Weighted cluster bounds for the Kondo lattice model on the dimerized chain at n = 7/8

Spin-½ electrons move on an infinite one-dimensional lattice with sites A and B in each cell. Each site i also has a localized spin ½, labelled i′. Each cell's bonds, with the far end's cell offset in brackets, are of two types:
  α (strong): A–B, with t = 1
  β (weak): B–A(1), with t = 0.8
Each site has two bonds.

  H = −Σ_bonds t T_ij + Σ_sites J_K S_i·S_i′,

with T_ij = Σ_σ (c†_iσ c_jσ + h.c.), n_i = n_i↑ + n_i↓ and S_i the spin at i. Here J_K = −8. There are n = 7/8 electrons per site, or 7/4 per cell, and e is the ground-state energy per site. How well do clusters of 2 to 5 sites, and stars, bound e from below?

Bounds are rounded outwards (lower ones down, upper ones up), and levels are rounded down unless marked “about”. Unless stated otherwise, gaps and percentages come from the printed numbers.

Single bonds. Sharing each site's terms equally among its bonds writes H − μ Σ n_i, with μ = −1.8, as a sum of two-site operators h.
  α, 1 per cell: h = −T_12 − 4(S_1·S_1′ + S_2·S_2′) + 0.9(n_1 + n_2). With N = 0 to 4 electrons the lowest levels are 0, −1.1, −1.2283, 0.7 and 3.6.
  β, 1 per cell: h = −0.8 T_12 − 4(S_1·S_1′ + S_2·S_2′) + 0.9(n_1 + n_2). The levels are 0, −0.9, −0.9243, 0.9 and 3.6.
A cell has ⟨Σ n_i⟩ = 1.75, so e ≥ [−1.2283 − 0.9243 − 1.8 × 1.75]/2 = −2.6513.

Stars. Give each site its own terms, with μ = −1, and half of each of its bonds. Its neighbours then enter through a single orbital 2, with hopping ½√(Σt²).
  Σt² = 1² + 0.8², so h = −√0.41 T_12 − 8 S_1·S_1′ + n_1, with lowest levels 0, −0.5 − 0.1√66 ≥ −1.3125, −1.5751, 0.5 − 0.1√266 ≥ −1.1310 and 2 for N = 0 to 4.
So e ≥ [2 × (−1.5751) − 1 × 1.75]/2 = −2.4501.

Upper bounds come from trial states. Uncorrelated sites, filled at random so as to minimize just the on-site terms, have energy −1.75. A Fermi sea among frozen local spins in a quadrupled cell (a net spin of 0.19 per site, densities that differ by up to 0.52 on equivalent sites) gives e ≤ −2.1755. Matrix-product states of bond dimension 16, 40 and 100 give e ≤ −2.2393, −2.2497 and −2.2505. A gap is the distance from a lower bound to −2.2505, relative to the energy −1.75 + 2.2505 = 0.5005 gained over the uncorrelated sites.

Anderson's clusters. Averaging a ground state over the lattice's symmetries keeps its energy and gives equivalent terms equal means. All sites are equivalent. So if a cluster operator h has the same total coefficient, for each type of term, as one cell of H − μ Σ n_i, then 2e − 1.75μ = ⟨h⟩, which is at least the lowest level λ of h over all sectors of particle number and Sᶻ. Each bound has its own best μ, and a cluster's means refer to a mixture of the lowest states of h with the right density. The table gives the lower bound on e when each total is shared equally, and when the shares are optimized. Sites are named by position, so B1 is site B of cell 1.
row | sites | bonds | largest sector | equal weights | optimized | gap | seconds
(a) | A0 B0 A1 | 1α 1β | 56 | −2.4127 | −2.3797 | 26% | 0.1
(b) | A0 B0 A1 B1 | 2α 1β | 346 | −2.3605 | −2.3251 | 15% | 0.3
(c) | A0 B0 A1 B1 A2 | 2α 2β | 2252 | −2.3426 | −2.3010 | 10% | 4
Optimized, (b) with 4 sites beats every equal-weight row.

Number the sites as listed, from 1. Row (a) has bonds α 12, β 23. Its optimized weights, at μ = −1.31, round to
  h = −T_12 − 0.8 T_23 − 3.72 S_1·S_1′ − 9.88 S_2·S_2′ − 2.4 S_3·S_3′ + 0.76 n_1 + 1.42 n_2 + 0.44 n_3.
With 0, 1, 2, … electrons the lowest levels are about 0.00, −1.96, −2.468, −2.466, −1.35, 0.80, 5.24. The proved minimum gives e ≥ [−2.4680 − 1.31 × 1.75]/2 ≥ −2.3803. A separate certificate, not shown, has less rounded coefficients, and its own minimum over all particle numbers gives −2.3797.

Row (b) has bonds α 12 34, β 23. In its certificate, at μ = −1.43, h is the sum over rows of the coefficient times the average of the operators.
operators | equal share | mean at equal shares (uncertified) | optimized coefficient, rounded
S_i·S_i′, total −16:
  S_1·S_1′, S_4·S_4′ | 1/2 | 0.21 | −4.22
  S_2·S_2′, S_3·S_3′ | 1/2 | 0.16 | −11.78
n_i, total 2.86:
  n_1, n_4 | 1/2 | 0.90 | 0.77
  n_2, n_3 | 1/2 | 0.85 | 2.09
The terms that leave no choice add −(T_12 + T_34)/2 − 0.8 T_23.
The levels are about 0.00, −1.42, −2.01, −2.147, −2.148, −1.18, −0.10, 2.30, 5.72. The proved minimum gives e ≥ [−2.1485 − 1.43 × 1.75]/2 = −2.3255. A separate certificate with less rounded coefficients gives −2.3251. Equal weights let ⟨n_1⟩ exceed ⟨n_2⟩ by 0.05, and the optimum brings both to about 0.88.

Reweighting (b) gains 0.0354, or 32% of its gap at equal weights. By the unrounded bounds of separate runs, reweighting only S_i·S_i′ gives 36% of that gain and only n_i gives 3%.

The gap 0.0746 of (b) splits among the terms of H by the difference of their uncertified means:
term | coefficient per site | mean in the bound | in the best trial state | part of the gap
T_ij on α bonds | −0.5 | 0.9732 | 0.9385 | 0.017
T_ij on β bonds | −0.4 | 0.9071 | 0.6981 | 0.084
S_i·S_i′ | −8 | 0.1845 | 0.1878 | −0.026

Result: −2.3010 ≤ e ≤ −2.2505, a gap of 10%. The lower bound comes from row (c), by a separate certificate that is not shown. The best mean-field energy found, −2.1755, is too high by 0.0750 to 0.1255.